A ground-state bootstrap for a spin-½ chain with XIZ, XX and Z terms

Each site n ∈ ℤ has a spin ½, with Pauli matrices Xₙ, Yₙ, Zₙ, and

H = Σₙ [XₙZₙ₊₂ − 2 XₙXₙ₊₁ − 0.5 Zₙ].

Without a trial state, bound ⟨XₙZₙ₊₂⟩ and the energy per site, e, in every translation-invariant ground state.

Bounds are rounded outwards (lower ones down, upper ones up). Widths and percentages come from the printed bounds.

A ground state is stationary and no local operator A can lower its energy, so ⟨[H, A]⟩ = 0 and ⟨A†[H, A]⟩ ≥ 0. Here

[H, Xₙ] = 2i(−0.5Yₙ + Xₙ₋₂Yₙ),
[H, Yₙ] = 2i(0.5Xₙ − 2Xₙ₋₁Zₙ − 2ZₙXₙ₊₁ − Xₙ₋₂Xₙ + ZₙZₙ₊₂),
[H, Zₙ] = 2i(2Xₙ₋₁Yₙ + 2YₙXₙ₊₁ − YₙZₙ₊₂).

A semidefinite program over locally translation-invariant density matrices on four spins gives only ⟨XₙZₙ₊₂⟩ ≥ −1. Each line adds one equation, or the real part of one inequality, rescaled and with its strings translated to the origin. It was picked for its gain and brevity, from up to 12 violated ones tried at that step. Its value at the previous optimum and the program's new bound follow.
- A = 2Z₁ − iY₁X₂ + iY₁Z₂: ⟨X₁ + 3Z₁ + 48X₁X₂ + 4X₁Z₂ + 4Z₁X₂ − 8Z₁Z₂ − 18X₁X₃ − 4X₁Z₃ − 2Z₁Z₃⟩ ≥ 16 (was 4.00), and now ⟨XₙZₙ₊₂⟩ ≥ −0.921.
- A = Z₁Y₂X₃: ⟨4Z₁Z₂ − Z₁X₂X₃ + Z₁Y₂Y₃ − 4X₁Y₂Y₃X₄ + 2X₁Z₂X₃X₄ − 2Z₁Z₂X₃Z₄⟩ = 0 (was −0.36), and now ⟨XₙZₙ₊₂⟩ ≥ −0.911.
- A = X₁Y₂: ⟨4Z₁ − X₁X₂ + Y₁Y₂ + 2X₁X₂X₃ + 4X₁Z₂X₃ − 2X₁Z₂Z₄ − 2X₁Y₃Y₄⟩ = 0 (was −0.28), and now ⟨XₙZₙ₊₂⟩ ≥ −0.907.
- A = Y₁: ⟨X₁ − 4X₁Z₂ − 4Z₁X₂ − 2X₁X₃ + 2Z₁Z₃⟩ = 0 (was 0.21), and now ⟨XₙZₙ₊₂⟩ ≥ −0.904.

Starting afresh from ⟨XₙZₙ₊₂⟩ ≤ 1:
- A = 2Z₁ − 2iY₁X₂ − iY₁Z₂: ⟨2X₁ − 9Z₁ − 72X₁X₂ − 24X₁Z₂ + 8Z₁X₂ − 8Z₁Z₂ + 28X₁X₃ + 54X₁Z₃ − 4Z₁Z₃⟩ ≤ −32 (was 54.00), and now ⟨XₙZₙ₊₂⟩ ≤ 0.440.
- A = X₂ + iY₂ − 2X₁X₂: ⟨4X₁ + 5Z₁ − 2X₁Z₂ − 11X₁Z₃ + 4X₁X₂Z₃⟩ ≥ 1 (was −5.64), and now ⟨XₙZₙ₊₂⟩ ≤ 0.337.
- A = 2X₂ + Z₂ − iX₁Y₂: ⟨X₁ + 3Z₁ + 4X₁X₂ − 4X₁Z₂ − 4Z₁X₂ − 2X₁X₃ − 8X₁Z₃ + 2Z₁Z₃ + 2X₁Z₄⟩ ≥ 4 (was 0.91), and now ⟨XₙZₙ₊₂⟩ ≤ 0.184.
- A = 2Z₁ − 2iY₁X₂ + iZ₁Y₂: ⟨2X₁ + 9Z₁ + 64X₁X₂ + 8X₁Z₂ + 8Z₁X₂ − 8Z₁Z₂ − 28X₁X₃ − 22X₁Z₃ − 4Z₁Z₃⟩ ≥ 32 (was 19.31), and now ⟨XₙZₙ₊₂⟩ ≤ 0.090.

Starting afresh from e ≤ 2.156:
- A = Y₁ + iZ₁X₂: ⟨Z₁ + 8X₁X₂ + 2X₁Z₂ − 4X₁X₃ − 4X₁Z₃⟩ ≥ 4 (was −12.69), and now e ≤ 0.098.
- A = Y₁Z₂ + Z₁Y₂: ⟨Z₁ + 8X₁X₂ − 2X₁Z₂ + 8X₁X₃ − 6X₁Z₃ − 2X₁Z₄⟩ ≥ 0 (was −7.95), and now e ≤ −0.378.
- A = X₁ − 2Z₂ + 2iX₁Y₂: ⟨2X₁ − 9Z₁ − 64X₁X₂ − 8X₁Z₂ − 8Z₁X₂ + 28X₁X₃ + 34X₁Z₃ + 4Z₁Z₃ − 16X₁Z₄⟩ ≤ −32 (was −17.50), and now e ≤ −0.471.

The state may be averaged over complex conjugation and over the Pauli strings that commute with H, which settles many equations. With the remaining ones that fit the window (for single strings A within it), and the inequalities of all A on k adjacent spins, the bounds are as follows. Widths are those of e, relative to the estimate |e| ≈ 2.26999 from the trial state below.

spins | k | equations | ⟨XₙZₙ₊₂⟩ | e | width / |e| | time
3 | 1 | 1 | −1 to 0.394 | −2.293 to −0.205 | 92% | 0.04 s
4 | 2 | 6 | −0.825 to −0.092 | −2.279 to −0.815 | 64% | 0.1 s
5 | 3 | 28 | −0.538 to −0.124 | −2.27063 to −1.454 | 36% | 2 s
6 | 3 | 121 | −0.390 to −0.124 | −2.2701 to −1.913 | 16% | 33 s

A matrix-product state of bond dimension 16 has ⟨XₙZₙ₊₂⟩ = −0.3396 and proves e ≤ −2.26999. On five spins:

conditions | ⟨XₙZₙ₊₂⟩
equations only | −0.614 to 0.620
equations, k = 1 | −0.614 to 0.226
equations, k = 2 | −0.598 to −0.122
equations, k = 3 | −0.538 to −0.124
e ≤ −2.26999 only | −0.357 to −0.326
equations, k = 3, e ≤ −2.26999 | −0.3420 to −0.3393

The interval from commutators, of width 0.414, is 13 times wider than the one from the trial energy, of width 0.031. On five spins positivity alone gives e ≥ −2.27063, and commutators add nothing to these digits. Without a trial state, the best bounds are −0.390 ≤ ⟨XₙZₙ₊₂⟩ ≤ −0.124 and −2.2701 ≤ e ≤ −1.913. They come from the first table's row for six spins. The programs' certificates are not printed.